Bounds on the strength of the ³A₂ → ³B₂ line of triplet OF⁺

OF⁺ has a bond of 1.23 Å, with z pointing from O to F. Ĥ is the Coulomb Hamiltonian of 12 electrons (4 more are frozen) in 8 orbitals: 3σ² 4σ² 5σ² 1π⁴ 2π² of Hartree–Fock (ROHF) in cc-pVTZ, and the virtual combination closest to the STO-3G space. Its rounded integrals define a finite-basis problem, not the continuum one. Energies are in mEh, with totals counted from E(ROHF) = −173.745 Eh. The spin-averaged Fock levels are 3σ −2261 (65% on F), 4σ −1703 (61% on O), 5σ −1240 (53% on O), 1π −1214 (88% on F), 2π −751 (89% on O) and 6σ 0.4 (51% on O). Percentages are uncertified weights of orbitals on atoms and, below, of vectors in excitations i → a of the ROHF determinant (only the largest are listed). The active orbitals are then relaxed to minimize the mean energy of the two states below (CASSCF), and keep their names.

ψ₀ is the lowest of 96 ³A₂ states and ψ₁ the lowest of 96 ³B₂ states (in C₂v), ω above it. In the full point group, either may be one component of a degenerate level. Bound T = |⟨ψ₁|Σx|ψ₀⟩|, with the sum over electrons, in bohr, and this component's oscillator strength f = ⅔ωT² (ω in Eh), given sharp floors under the next level of each symmetry. The trial pairs φ₀, φ₁ start from the determinant with ROHF's occupations and its best combination of single excitations (rank 0/1), and are improved by the Ritz method in their Krylov spaces. Bounds are rounded outwards. Widths are taken from the printed bounds; other table entries, intermediate steps and diagnostics use unrounded values.

As an exception, the bounds on f come from the printed ones on T and ω. The sines s₀ and s₁ and the margin e are rounded up, and the percentage after “at least” down.

ψ₁ is 93% 5σ → 2π. The second levels, rounded down and proved by untimed Cholesky factorizations, are β = 159 for ³A₂ (89% 1π → 2π) and 268 for ³B₂ (64% 2π → 6σ). Filling the highest eigenvalues of x in these orbitals, 0.63, 0.56, 0, 0, 0, 0 and −0.56, with 12 electrons gives ‖Σx‖ ≤ 1.9.

A trial state with mean energy E and spread σ is within an angle tan θ ≤ σ/(β − E) of its target; call the resulting sines s₀ and s₁. Let t = |⟨φ₁|Σx|φ₀⟩|, and let Δ_j = √(‖Σx φ_j‖² − t²) be the size of whatever else the operator makes of φ_j. Splitting each ψ along and across its φ, Cauchy–Schwarz puts T within e = s₁Δ₀ + s₀Δ₁ + s₀s₁‖Σx‖ of t cos θ₀ cos θ₁.

At Krylov 8, tan θ₀ ≤ 14.51/(159 + 93.41) and tan θ₁ ≤ 6.469/(268 − 194.02), so s₀ = 0.0574 and s₁ = 0.0872. There t = 0.1947, Δ₀ = 0.572 (84% 4σ → 2π) and Δ₁ = 0.262 (42% 5σ → 6σ and 39% 1π → 2π). So e = 0.0872×0.572 + 0.0574×0.262 + 0.0574×0.0872×1.9 ≈ 0.075, and T lies between 0.9946×0.1947 − e and 0.1947 + e, in [0.11, 0.27]. Temple's corrections σ²/(β − E) are 0.834 and 0.566, which put ω in [286.8, 288.3] about E₁ − E₀ = 287.43.
trial pair | dimensions | ms | t | Δ₀ | Δ₁ | s₀ | s₁ | T | ω | f
rank 0/1 | 1/7 | 0.3 | 0.2251 | 0.581 | 0.232 | 0.941 | 1.000 | [0, 2.9] | [−9274, 1388] | ≤ 7.8
Krylov 2 | 2/2 | 0.2 | 0.2219 | 0.575 | 0.244 | 0.585 | 0.901 | [0, 1.9] | [−3, 391] | ≤ 0.95
Krylov 4 | 4/4 | 0.4 | 0.2138 | 0.569 | 0.254 | 0.347 | 0.428 | [0, 0.83] | [264, 315] | [0, 0.15]
Krylov 6 | 6/6 | 0.7 | 0.2021 | 0.569 | 0.261 | 0.170 | 0.248 | [0, 0.47] | [281, 294] | [0, 0.044]
Krylov 8 | 8/8 | 0.9 | 0.1947 | 0.572 | 0.262 | 0.0574 | 0.0872 | [0.11, 0.27] | [286.8, 288.3] | [0.002, 0.015]
Krylov 12 | 12/12 | 1 | 0.1926 | 0.572 | 0.262 | 0.00275 | 0.00672 | [0.1880, 0.1973] | [287.499, 287.505] | [0.00677, 0.00747]
Krylov 16 | 16/16 | 2 | 0.1928 | 0.572 | 0.261 | 0.000453 | 0.00186 | [0.1915, 0.1940] | [287.502, 287.503] | [0.00702, 0.00722]
Krylov 24 | 24/24 | 3 | 0.1928 | 0.572 | 0.262 | 1.29×10⁻⁶ | 0.000186 | [0.19265, 0.19287] | [287.502, 287.503] | [0.007113, 0.007130]

At Krylov 24, 99.7% of e comes from the upper state's angle alone; the upper state is 74 below its β, and the lower one 253. T's interval, of first order in the errors, is 0.11% of its middle wide, while ω's, of second order, is 0.00035%. This space has no diffuse or outer correlating orbitals, so the real line can lie far from the model's. The starting pair gives f = 0.00832, at least 16% too high.